The mean repulsion in the lowest ¹D level of Fe²²⁺, from bounds on energies

Fe²²⁺ has four electrons around a clamped point nucleus of charge Z = 26. In the continuum, H = Σᵢ(pᵢ²/2 − 26/rᵢ) + Σᵢ<ⱼ 1/rᵢⱼ hartree. The sector ¹D has spin 0, L = 2 and even parity, with multiplets at E₁ ≤ E₂ ≤ …. Enclose the mean of A = Σᵢ<ⱼ 1/rᵢⱼ in the exact state at E₁.

Bounds are rounded outwards (lower ones down, upper ones up), with the last percentage rounded down. Widths and that percentage come from the printed numbers.

Let E(s) be the lowest ¹D level of H + sA. Using the exact state as a trial function for it gives E(s) ≤ E₁ + s⟨A⟩. So an upper bound on E₁ and a lower bound on E(s) confine ⟨A⟩, from below if s > 0 and from above if s < 0. With 320 Gaussians exp(−Σ aᵢⱼ rᵢ·rⱼ) times (uₓ + iu_y)(vₓ + iv_y), with u and v linear in the rᵢ, projected on ¹D, E₁ ≤ −800.88210. That state has ⟨A⟩ = 42.797, which isn't a bound. A separate calculation gives E₁ ≥ −800.885 and E₂ ≥ −763.903.

The free step is s = −1, where the sector begins with 1s²2p² at −845. It gives ⟨A⟩ ≤ 44.118. For comparison, unscreened orbitals (1s²2p²) have, in Slater integrals, F⁰(1s,1s) + 4F⁰(1s,2p) − 2G¹(1s,2p)/3 + F⁰(2p,2p) + F²(2p,2p)/25 = (5/8 + 236/243 − 224/6561 + 93/512 + 9/2560)Z ≈ 1.7472Z = 45.427.

Smaller steps need Temple's inequality, and so a lower bound ρ on the second level of H + sA. For s > 0, A ≥ 0 lets ρ stay at −763.903. For s < 0, H + sA = (1 − |s|)H + |s|(H − A), so ρ = −763.903(1 − |s|) − 845|s| will do. We reoptimize the Gaussians for each s, and use the form of the inequality that weights the residual by inverse kinetic energy, in ball arithmetic. The sixth column is the width of E(s)'s enclosure divided by the size of s.
s | ρ | E(s) ≤ | E(s) ≥ | ⟨A⟩ | width per step | seconds
−0.3 | −788.233 | −813.84077 | −813.84556 | ≤ 43.212 | 0.016 | 290
−0.1 | −772.013 | −805.17509 | −805.17940 | ≤ 42.973 | 0.043 | 270
−0.03 | −766.336 | −802.16720 | −802.17142 | ≤ 42.978 | 0.14 | 250
0.03 | −763.903 | −799.59939 | −799.60386 | ≥ 42.608 | 0.15 | 270
0.1 | −763.903 | −796.61577 | −796.62083 | ≥ 42.612 | 0.051 | 270
0.3 | −763.903 | −788.16340 | −788.17157 | ≥ 42.368 | 0.027 | 270

The best steps are 0.1 and −0.1, so 42.612 ≤ ⟨A⟩ ≤ 42.973, a width of 0.84% of 42.797. At s = 0 the same inequality gives E₁ ≥ −800.88633, a width of only 0.0042. The upper bounds at s = 0 and ±0.3 bend as −1.3s², so a step costs about 1.3|s| + 0.0042/|s|. That is least at |s| = 0.057, where the two sides add up to 0.30, against the actual 0.36.

With −800.885 ≤ E₁ ≤ −800.88210, the virial theorem 2E₁ = ⟨A⟩ − 26⟨Σ1/rᵢ⟩ puts ⟨Σ1/rᵢ⟩ in [63.245, 63.260], against 65.00 without repulsion. By Jensen's inequality the mean distance between two electrons is at least 6/42.973 ≥ 0.139, and the trial state's is 0.212. The unscreened 45.427 is at least 5.7% too high.